Bottom of the lowest band, from local energies, in a tetragonal lattice with space group P4/mmm

A particle in the infinite continuum has H = −∇² + V, where

V = −0.6 C₁ + 0.6 C₂
C₁ = cos z
C₂ = cos x cos z + cos y cos z

The coordinates are the phases bᵢ·r of the cell's reciprocal basis, so ∇² = ∂x² + ∂y² + 1.5∂z², with energies in units of ħ²b₁²/2m. Reciprocal vectors G = (h, j, l) have integer entries, and |G|² = h² + j² + 1.5l². Bound the least energy E₀, which is measured from V's mean.

Bounds are rounded outwards (lower ones down, upper ones up). Percentages come from the printed numbers.

Term by term, V ≥ v = −(0.6×1 + 0.6×2) = −1.8. To improve on E₀ ≥ −1.8, write H = (∇ + ∇S)†·(∇ + ∇S) + ε, with S real and periodic. Here ε = V + ∇²S − |∇S|² is the local energy of exp(−S). The first term is nonnegative and annihilates exp(−S), so min ε ≤ E₀ ≤ max ε (Barta).

Build S from C₁ and C₂. Each symmetrized wave C below has −∇²C = tC, so its coefficient in ∇Cᵢ·∇Cⱼ is that in CᵢCⱼ times (tᵢ + tⱼ − t)/2.

wave | t | size at most
C₁ | 1.5 | 1
C₂ | 2.5 | 2
C₃ = cos x + cos y | 1 | 2
C₄ = cos x cos y | 2 | 1
C₅ = cos 2x + cos 2y | 4 | 2
C₆ = cos 2z | 6 | 1
C₇ = cos x cos 2z + cos y cos 2z | 7 | 2
C₈ = cos x cos y cos 2z | 8 | 1
C₉ = cos 2x cos 2z + cos 2y cos 2z | 10 | 2

C₁² = 1/2 + (1/2) C₆, so |∇C₁|² = 3/4 − (3/4) C₆
C₁C₂ = (1/2) C₃ + (1/2) C₇, so ∇C₁·∇C₂ = (3/4) C₃ − (3/4) C₇
C₂² = 1/2 + C₄ + (1/4) C₅ + (1/2) C₆ + C₈ + (1/4) C₉, so |∇C₂|² = 5/4 + (3/2) C₄ + (1/8) C₅ − (1/4) C₆ − (3/2) C₈ − (5/8) C₉

For S = s₁C₁ + s₂C₂, ε has mean −0.75 s₁² − 1.25 s₂², and its terms include C₁ times −0.6 − 1.5 s₁ and C₂ times 0.6 − 2.5 s₂.

The coefficients −0.4 and 0.24 would make ∇²S cancel V. Tuned for a term-by-term estimate, S = −0.02 C₁ + 0.24 C₂ gives
ε = −0.0723 − 0.57 C₁ + 0.0072 C₃ − 0.0864 C₄ − 0.0072 C₅ + 0.0147 C₆ − 0.0072 C₇ + 0.0864 C₈ + 0.036 C₉.
The waves add up to at most 0.8727 in size, so E₀ ≥ −0.945.

Tuned for the true minimum, S = −0.081 C₁ + 0.24 C₂ gives
ε = −0.07692075 − 0.4785 C₁ + 0.02916 C₃ − 0.0864 C₄ − 0.0072 C₅ + 0.01932075 C₆ − 0.02916 C₇ + 0.0864 C₈ + 0.036 C₉.
At (π/2, π/2, 0), ε ≈ −0.594, and subdivision proves −0.594 ≤ ε ≤ 0.48 everywhere.

Since min ε is concave in S, it can be maximized numerically, and then proved by subdivision. The listed waves join S in order of their terms' sizes in the last ε above. The shortfall is measured from the upper end of −0.21300 ≤ E₀ ≤ −0.21299, which Ritz's method and a Schur complement give in 831 fully symmetric functions (the ground state is positive, so it has that symmetry).

waves in S | rounded coefficients of C₁, C₂ | E₀ ≥ | relative shortfall | time
C₁ and C₂ | −0.080, 0.24 | −0.594 | 179% | 58 ms
+ C₄, C₈ | −0.21, 0.23 | −0.418 | 96% | 0.3 s
+ C₃, C₇, C₉ | −0.35, 0.21 | −0.298 | 40% | 1.3 s
+ C₅, C₆ | −0.35, 0.21 | −0.277 | 30% | 0.8 s
+ 9 more from the previous row's ε | −0.40, 0.22 | −0.228 | 7.0% | 0.9 s
+ 18 more from the previous row's ε | −0.41, 0.22 | −0.2149 | 0.90% | 1.8 s

Add one wave to C₁ and C₂ and optimize again, for six of the seven others. C₃ with a rounded coefficient of 0.14 gives E₀ ≥ −0.406 (removing 49% of the shortfall), C₄ with −0.13 gives −0.459 (35%), C₆ with 0.030 gives −0.533 (16%), C₇ with −0.016 gives −0.492 (27%), C₈ with 0.026 gives −0.503 (24%) and C₉ with 0.010 gives −0.510 (22%).

Second-order perturbation theory gives −0.6²×(1/2)/1.5 − 0.6²×(1/2)/2.5 ≈ −0.1920, which is provably too high, by about 9.9% of |E₀|.